Building Bazley's bound for ¹A₁, ³B₂ and ¹B₂ in BeH₄⁶⁺ (twisted bow tie, R = 1.5 bohr)

Two electrons move in the continuum around fixed nuclei: the equilateral triangles Be–H(1)–H(2) and Be–H(3)–H(4), of side R, point in opposite directions from Be, in perpendicular planes, where R = 1.5. In atomic units Ĥ = h₁ + h₂ + 1/r₁₂, with h = −∇²/2 − 4/r_Be − 1/r_H(1) − 1/r_H(2) − 1/r_H(3) − 1/r_H(4). Energies omit the nuclear repulsion, 2·1/1.5 + 4·4/1.5 + 4·1/2.8062 ≈ 13.425. The point group is D2d, with Be at (0, 0, 0) and H(1) at (0.53, −0.53, 1.30) and the others placed by symmetry. In each of the sectors ¹A₁ (totally symmetric), ³B₂ (transforming like z) and ¹B₂, the levels are E₀ ≤ E₁ ≤ …, with each multiplet counted once. Which configurations carry the lower bound on E₀?

Bounds are rounded outwards (lower ones down, upper ones up). Gaps and percentages come from the printed numbers.

The states of h below −1.46 are counted by the eigenvalues above 1 of its Birman–Schwinger kernel. Expanding that in 1925 Sturmians, with a bound on the rest, shows that eigenvalue number 31 is at most 0.963, so there are only 30: 7×a₁ + 6×b₂ + 7×e + 2×b₁ + a₂. Gaussian orbitals |i⟩ approximate those, and 2×e + 2×b₂ + 2×a₁ more, marked °, allow for correlation. Bounds on their residuals prove h ≥ Σ eᵢ|i⟩⟨i| − 1.46(1 − P), where P projects on all 38. These are the main ones used below, with their radius about the centre of charge, their mean inverse distance from each kind of centre (which shows where they sit) and their e:

orbital | √⟨r²⟩ | ⟨1/r_Be⟩ | ⟨1/r_H(1)⟩ | e
1a₁ | 0.433 | 4.00 | 0.67 | −10.669
1b₂ | 1.26 | 1.02 | 0.77 | −4.968
2a₁ | 1.43 | 1.09 | 0.73 | −4.655
1e | 1.21 | 1.09 | 0.64 | −4.452
2e | 1.7 | 0.69 | 0.69 | −3.200
3a₁ | 1.7 | 0.75 | 0.62 | −3.158
2b₂ | 2.0 | 0.78 | 0.60 | −2.871
3b₂ | 2.0 | 0.63 | 0.50 | −2.696
4a₁ | 2.6 | 0.65 | 0.45 | −2.472
6a₁ | 3.2 | 0.43 | 0.38 | −1.795
5b₂ | 3.5 | 0.44 | 0.38 | −1.720
6b₂ | 3.5 | 0.40 | 0.33 | −1.638
7a₁ | 4.1 | 0.41 | 0.31 | −1.526
8b₂° | 1.8 | 1.86 | 0.62 | −0.371
9a₁° | 1.7 | 3.92 | 0.60 | 0.127

Without repulsion a configuration has its bare energy, the sum of its e. A state with an electron outside P is only known to lie above −10.669 − 1.46 = −12.129, a ceiling on every bound from these orbitals. Bazley's projection restores part of the repulsion: by Cauchy–Schwarz, 1/r₁₂ is at least the operator that is (Q r₁₂ Q)⁻¹ on a set Q of configurations and 0 elsewhere, so that replacement lowers every level. A bound is set either by an eigenvalue of the matrix inside Q or by something left outside. Q starts from the lowest configuration. Each later step adds the lowest one outside if that holds the bound down, and otherwise the one that gains most at that step. The first few give a certificate: with their bare energies D on a diagonal and a rounded matrix M ≥ Q r₁₂ Q, completing squares in D + M⁻¹ − x leaves as many negative ones as there are eigenvalues below x. That is done with the exact M⁻¹ and shown rounded, without terms under 0.0005, and rounding M and x can leave it a little below the table's row for the same configurations. The conclusions use each table's last row, and not these short certificates.

¹A₁ has 9·10/2 (a₁⊗a₁) + 8·9/2 (b₂⊗b₂) + 9·10/2 (e⊗e) + 2·3/2 (b₁⊗b₁) + 1·2/2 (a₂⊗a₂) = 130 configurations. From above, 128 correlated Gaussians give −18.9927, which leaves 2.3453 to recover from bare (1a₁)².

added to Q | its bare energy | bound set by | E₀ ≥ | recovered
(1a₁)² | −10.669 − 10.669 = −21.338 | Q's matrix | −19.511 | 77.9%
1a₁ 2a₁ | −10.669 − 4.655 = −15.324 | Q's matrix | −19.452 | 80.4%
1a₁ 9a₁° | −10.669 + 0.127 = −10.542 | Q's matrix | −19.411 | 82.2%
1a₁ 4a₁ | −10.669 − 2.472 = −13.141 | Q's matrix | −19.377 | 83.6%
1a₁ 7a₁ | −10.669 − 1.526 = −12.195 | Q's matrix | −19.337 | 85.3%
1a₁ 3a₁ | −10.669 − 3.158 = −13.827 | Q's matrix | −19.317 | 86.2%
1a₁ 6a₁ | −10.669 − 1.795 = −12.464 | Q's matrix | −19.311 | 86.4%
all 130 |  | Q's matrix | −19.201 | 91.1%

For the first three, with x = −19.414:

rows of M | rows of M⁻¹, to four decimals | diagonal of D + M⁻¹ − x
0.548  −0.167  −0.106 | 1.9422  0.2560  0.2037 | 0.0182
−0.167  1.392  −0.157 | 0.2560  0.7628  0.1216 | 4.8528
−0.106  −0.157  1.208 | 0.2037  0.1216  0.8615 | 9.7335

The quadratic form is about 9.733(v₃ + 0.021v₁ + 0.012v₂)² + 4.851(v₂ + 0.052v₁)² + 0.0007v₁². Outside Q nothing is below 1a₁ 3a₁ at −13.827, so E₀ ≥ −19.414, against the table's −19.411.

³B₂ has 9·8 (a₁⊗b₂) + 9·8/2 (e⊗e) + 2·1 (b₁⊗a₂) = 110 configurations. From above, 128 correlated Gaussians give −14.7555, which leaves 0.8815 to recover from bare 1a₁ 1b₂.

added to Q | its bare energy | bound set by | E₀ ≥ | recovered
1a₁ 1b₂ | −10.669 − 4.968 = −15.637 | Q's matrix | −14.853 | 88.9%
1a₁ 2b₂ | −10.669 − 2.871 = −13.540 | Q's matrix | −14.823 | 92.3%
1b₂ 2a₁ | −4.968 − 4.655 = −9.623 | Q's matrix | −14.815 | 93.3%
1a₁ 5b₂ | −10.669 − 1.720 = −12.389 | Q's matrix | −14.810 | 93.8%
1a₁ 8b₂° | −10.669 − 0.371 = −11.040 | Q's matrix | −14.802 | 94.7%
1a₁ 3b₂ | −10.669 − 2.696 = −13.365 | Q's matrix | −14.798 | 95.2%
2a₁ 2b₂ | −4.655 − 2.871 = −7.526 | Q's matrix | −14.794 | 95.6%
all 110 |  | Q's matrix | −14.770 | 98.4%

For the first three, with x = −14.816:

rows of M | rows of M⁻¹, to four decimals | diagonal of D + M⁻¹ − x
1.276  −0.356  −0.170 | 0.8356  0.1556  0.0639 | 0.0146
−0.356  1.902  0.025 | 0.1556  0.5548  0.0058 | 1.8308
−0.170  0.025  2.163 | 0.0639  0.0058  0.4673 | 5.6603

The quadratic form is about 5.660(v₃ + 0.011v₁ + 0.001v₂)² + 1.831(v₂ + 0.085v₁)² + 0.0007v₁². Outside Q nothing is below 1a₁ 3b₂ at −13.365, so E₀ ≥ −14.816, against the table's −14.815.

¹B₂ has 9·8 (a₁⊗b₂) + 9·10/2 (e⊗e) + 2·1 (b₁⊗a₂) = 119 configurations. From above, 128 correlated Gaussians give −14.6680, which leaves 0.9690 to recover from bare 1a₁ 1b₂.

added to Q | its bare energy | bound set by | E₀ ≥ | recovered
1a₁ 1b₂ | −10.669 − 4.968 = −15.637 | Q's matrix | −14.806 | 85.8%
1a₁ 2b₂ | −10.669 − 2.871 = −13.540 | Q's matrix | −14.762 | 90.3%
1a₁ 8b₂° | −10.669 − 0.371 = −11.040 | Q's matrix | −14.748 | 91.7%
1a₁ 5b₂ | −10.669 − 1.720 = −12.389 | Q's matrix | −14.728 | 93.8%
1a₁ 3b₂ | −10.669 − 2.696 = −13.365 | Q's matrix | −14.720 | 94.6%
1e 2e | −4.452 − 3.200 = −7.652 | Q's matrix | −14.718 | 94.8%
1a₁ 6b₂ | −10.669 − 1.638 = −12.307 | Q's matrix | −14.716 | 95.0%
all 119 |  | Q's matrix | −14.699 | 96.8%

For the first three, with x = −14.749:

rows of M | rows of M⁻¹, to four decimals | diagonal of D + M⁻¹ − x
1.203  −0.403  −0.118 | 0.9187  0.2208  0.1370 | 0.0307
−0.403  1.870  −0.312 | 0.2208  0.6103  0.1673 | 1.8193
−0.118  −0.312  1.294 | 0.1370  0.1673  0.8256 | 4.5346

The quadratic form is about 4.535(v₃ + 0.030v₁ + 0.037v₂)² + 1.813(v₂ + 0.119v₁)² + 0.0009v₁². Outside Q nothing is below 1a₁ 3b₂ at −13.365, so E₀ ≥ −14.749, against the table's −14.748.

Taking out of the full Q every configuration with an orbital of one symmetry lowers the bounds by:

orbitals | ¹A₁ | ³B₂ | ¹B₂
a₁ | 2.137 (to bare (1a₁)²) | 0.867 (to bare 1a₁ 1b₂) | 0.938 (to bare 1a₁ 1b₂)
b₂ | 0.027 | 0.867 (to bare 1a₁ 1b₂) | 0.938 (to bare 1a₁ 1b₂)
e | 0.050 | 0.006 | 0.009
b₁ | under 0.001 | under 0.001 | under 0.001
a₂ | under 0.001 | under 0.001 | under 0.001

The full bounds took 41 s. In the vector that attains each (uncertified), the slack comes from the projected repulsion and from replacing h by e. Those two parts reach from the unrounded bound up to that vector's own true energy, and so need not add up to the gap to the Gaussians' upper bound. That gap is also given relative to the ionization energy (the ion's ground energy, from a separate trial function, less this level's upper bound: −10.668 + 18.992 = 8.324 for ¹A₁, −10.668 + 14.755 = 4.087 for ³B₂, −10.668 + 14.668 = 4.000 for ¹B₂).

sector | leading weights | true − projected repulsion | ⟨h₁ + h₂⟩ − bare | gap
¹A₁ | (1a₁)² 0.989, 1a₁ 2a₁ 0.0064, 1a₁ 9a₁° 0.0014 | 2.2730 − 2.0553 = 0.2177 | 0.0117 | 0.2083 (2.5%)
³B₂ | 1a₁ 1b₂ 0.984, 1a₁ 2b₂ 0.012, 1a₁ 3b₂ 0.0011 | 0.8427 − 0.8297 = 0.0130 | 0.0039 | 0.0145 (0.35%)
¹B₂ | 1a₁ 1b₂ 0.973, 1a₁ 2b₂ 0.021, 1a₁ 3b₂ 0.0020 | 0.9047 − 0.8747 = 0.0300 | 0.0065 | 0.0310 (0.78%)